The vorticity at which a superconducting ring nucleates in a non-uniform field

The linearized Ginzburg–Landau operator H = (−i∇ − A)² + 4r² acts on the continuum ring 1/3 < r < 1, with ∂ψ/∂r = 0 at r = 1/3 and ∂ψ/∂r = 0 at r = 1. The field is B = 6 − 8r², in the hole too, so A_φ = 3r − 2r³. Which angular factor e^(imφ) has the lowest level E, and what is E?

Bounds, including those on the potential, are rounded outwards (lower ones down, upper ones up). Gaps come from the printed numbers.

The enclosed flux is Φ = 3r² − 2r⁴ quanta, and sector m has the potential (m − Φ)²/r² + 4r². Since 25/81 ≤ Φ ≤ 1.125, any m < 0 or m > 2 has a higher potential everywhere than the nearer of those two, and can't be lowest. Put r = 1/3 + (2/3)x and call the radial function f(x). For f > 0 obeying the boundary conditions, a sector's lowest level lies within the range of Hf/f (Barta). When its numerator and denominator are expanded in x^j(1 − x)^(n − j), with n the larger degree, Hf/f is a weighted mean of the ratios of their coefficients. Numerical solutions suggest separating the sectors at 3.3.

The potential alone exceeds 3.8 for m = 2.

m = 1: Hf = [−(6561 + 26244x + 26244x²)f″ − (13122 + 26244x)f′ + (13840 − 30848x + 38080x² + 114304x³ + 2368x⁴ − 54272x⁵ + 1024x⁶ + 16384x⁷ + 4096x⁸)f]/(2916 + 11664x + 11664x²), with f′(1) = 0 and f′(0) = 0.
  f = 20 + 9x² − 39x³ + 55x⁴ − 35x⁵ + 9x⁶, f′ = 18x − 117x² + 220x³ − 175x⁴ + 54x⁵,
  Hf/f = (79351 + 104863x + 1643743x² − 2467424x³ − 922344x⁴ + 5723084x⁵ − 4810240x⁶ + 2211584x⁷ − 659968x⁸ − 965792x⁹ + 687520x¹⁰ + 108544x¹¹ − 169472x¹² + 2048x¹³ + 18432x¹⁴)/(29160 + 116640x + 129762x² − 4374x³ − 94770x⁴ + 42282x⁵ + 129762x⁶ − 151632x⁷ + 52488x⁸).
The ratios are 79351/29160 ≈ 2.72, 1215777/524880 ≈ 2.32, 10227903/4299642 ≈ 2.38, 54320570/21264930 ≈ 2.55, 189844199/70969608 ≈ 2.68, 456252531/169177572 ≈ 2.70, 784969595/297439290 ≈ 2.64, 998951484/392595660 ≈ 2.54, 964285821/391875408 ≈ 2.46, 716536071/295087536 ≈ 2.43, 407874285/165364902 ≈ 2.47, 171464202/66987810 ≈ 2.56, 49184901/18569088 ≈ 2.65, 8290917/3158028 ≈ 2.63, 583929/249318 ≈ 2.34, all below 3.3.

m = 0: Hf = [−(6561 + 13122x)f″ − 13122f′ + (3796 + 21176x + 34608x² + 3616x³ − 25600x⁴ − 3072x⁵ + 7168x⁶ + 2048x⁷)f]/(2916 + 5832x).
  f = 9 − 4x² + 4x³ − x⁴, f′ = −8x + 12x² − 4x³,
  Hf/f = (21663 + 60768x − 24343x² + 43244x³ − 71981x⁴ + 18786x⁵ + 36692x⁶ − 18824x⁷ − 3840x⁸ + 5888x⁹ + 256x¹⁰ − 512x¹¹)/(6561 + 13122x − 2916x² − 2916x³ + 5103x⁴ − 1458x⁵).
The ratios are 21663/6561 ≈ 3.302, 299061/85293 ≈ 3.506, 1774802/489159 ≈ 3.628, 6133112/1643895 ≈ 3.731, 13838573/3616569 ≈ 3.826, 21450525/5494473 ≈ 3.904, 23314095/5905629 ≈ 3.948, 17797023/4505949 ≈ 3.950, 9387576/2398410 ≈ 3.914, 3279042/850014 ≈ 3.858, 690363/180792 ≈ 3.819, 67797/17496 ≈ 3.875, all above 3.3.

So the ground state has m = 1. Polynomials fitted to flatten Hf/f about the numerical energies, checked exactly, for it and for m = 0, which lies about 1.27 higher:
degree | E ≥ | E ≤ | m = 0 level ≥ | ≤ | E's gap/splitting | seconds
3 | 1.6 | 5.1 | 2.9 | 4.3 | 2.8 | 0.01
4 | 1.7 | 3.6 | 3.72 | 3.89 | 1.5 | 0.01
6 | 2.43 | 2.65 | 3.794 | 3.821 | 0.17 | 0.01
8 | 2.521 | 2.548 | 3.8067 | 3.8094 | 0.021 | 0.02
11 | 2.53347 | 2.53441 | 3.808062 | 3.808125 | 7.4e-4 | 0.02
15 | 2.5339281 | 2.5339367 | 3.80809403 | 3.80809447 | 6.8e-6 | 0.05

The candidate sectors' lowest levels are about 3.808 (m = 0), 2.534 (m = 1) and 5.779 (m = 2).

The lowest sector as B is scaled:
factor | m | lower | upper
0.3 | 0 | 2.3264 | 2.3265
0.55 | 0 | 2.6726 | 2.6727
0.85 | 1 | 2.6522 | 2.6523
1 | 1 | 2.5339 | 2.5340
1.1 | 1 | 2.4946 | 2.4947
So E is lower at factor 0.85 than at 0.55, although the field is stronger.